The saturation field of a Heisenberg magnet on a triangle with a tail

Site i has spin sᵢ and spin vector Sᵢ (ħ = 1). When −BΣᵢ Sᵢᶻ is added, the fully polarized state is a ground state exactly when B ≥ B*. Enclose B* for
  (a) H = S₁·S₂ + 2S₁·S₃ + 2S₂·S₃ + 2S₃·S₄, with all spins 1
  (b) H = S₁·S₂ + S₁·S₃ + S₂·S₃ + S₃·S₄, with all spins 1/2
  (c) H = 2S₁·S₂ + 2S₁·S₃ + 2S₂·S₃ + 3S₃·S₄, with all spins 3/2
  (d) H = S₁·S₂ + S₁·S₃ + S₂·S₃ + S₃·S₄, with spin 5/2 on sites 1 and 2; 1/2 on sites 3 and 4

Bounds are rounded outwards (lower ones down, upper ones up). Percentages come from the rounded numbers as printed.

(a) Put nᵢ = sᵢ − Sᵢᶻ ≥ 0 and let J be the couplings. Counted from the polarized state, the energy is Σ Jnᵢnⱼ + Σ (B − Σⱼ Jsⱼ)nᵢ plus the transverse exchange. With |A|² = A†A, that exchange is the cross part of W/2, where
  W = (2/3)|S₃⁺ + 3S₄⁺|² + (1/3)|3S₁⁺ + 3S₂⁺ + 2S₃⁺|² + 2|S₁⁺ − S₂⁺|².
The rest of W is Σ κᵢSᵢ⁻Sᵢ⁺, and Sᵢ⁻Sᵢ⁺ = nᵢ(2sᵢ + 1 − nᵢ) ≤ 2sᵢnᵢ. Both W and Σ Jnᵢnⱼ are nonnegative and can be dropped. So no number of flips lowers the energy once B ≥ Σⱼ Jsⱼ + κᵢsᵢ at every site:
site | Σⱼ Jsⱼ | κᵢ | field
1 | 3 | 3 + 2 = 5 | 8
2 | 3 | 3 + 2 = 5 | 8
3 | 6 | 2/3 + 4/3 = 2 | 8
4 | 2 | 6 | 8
So B* ≤ 8.

One magnon, made by Σ uᵢSᵢ⁻, lowers the energy if B < Σ Jsᵢsⱼ(uᵢ − uⱼ)²/Σ sᵢuᵢ². With u = (−1, −1, 3, −1),
  B* ≥ [6·4²]/[3·1² + 3²] = 8. The bounds meet, so B* = 8.

(b) Now
  W = (1/3)|S₃⁺ + 3S₄⁺|² + (1/2)|2S₁⁺ + S₂⁺ + S₃⁺|² + (1/6)|3S₂⁺ + S₃⁺|².
It is enough that B reach these fields:
site | Σⱼ Jsⱼ | κᵢ | field
1 | 1 | 2 | 2
2 | 1 | 1/2 + 3/2 = 2 | 2
3 | 3/2 | 1/3 + 1/2 + 1/6 = 1 | 2
4 | 1/2 | 3 | 2
So B* ≤ 2.

With u = (−1, −1, 3, −1),
  B* ≥ [(3/4)·4²]/[(3/2)·1² + (1/2)·3²] = 2. The bounds meet, so B* = 2.

(c) Now
  W = (1/26)|6S₃⁺ + 13S₄⁺|² + (1/22)|11S₁⁺ + 4S₂⁺ + 4S₃⁺|² + (7/330)|15S₂⁺ + 4S₃⁺|² + (19/390)|S₃⁺|².
It is enough that B reach these fields:
site | Σⱼ Jsⱼ | κᵢ | field
1 | 6 | 11/2 | 57/4
2 | 6 | 8/11 + 105/22 = 11/2 | 57/4
3 | 21/2 | 18/13 + 8/11 + 56/165 + 19/390 = 5/2 | 57/4
4 | 9/2 | 13/2 | 57/4
So B* ≤ 57/4.

With u = (−1, −1, 4, −2),
  B* ≥ [9·5² + (27/4)·6²]/[3·1² + (3/2)·4² + (3/2)·2²] = 156/11 ≥ 14.1818.

Hence 14.1818 ≤ B* ≤ 14.25, a gap of 0.48% of the lower bound. Numerically (uncertified) B* ≈ 14.1962, so the upper bound has 79% of the slack.

(d) Now
  W = (1/11)|S₃⁺ + 11S₄⁺|² + (1/30)|6S₁⁺ + 5S₂⁺ + 5S₃⁺|² + (1/330)|11S₂⁺ + 5S₃⁺|².
It is enough that B reach these fields:
site | Σⱼ Jsⱼ | κᵢ | field
1 | 3 | 6/5 | 6
2 | 3 | 5/6 + 11/30 = 6/5 | 6
3 | 11/2 | 1/11 + 5/6 + 5/66 = 1 | 6
4 | 1/2 | 11 | 6
So B* ≤ 6.

With u = (−1, −1, 8, −1),
  B* ≥ [(11/4)·9²]/[(11/2)·1² + (1/2)·8²] = 5.94.

Hence 5.94 ≤ B* ≤ 6, a gap of 1.0% of the lower bound. Numerically B* ≈ 6.0000, so the lower bound has all of the slack.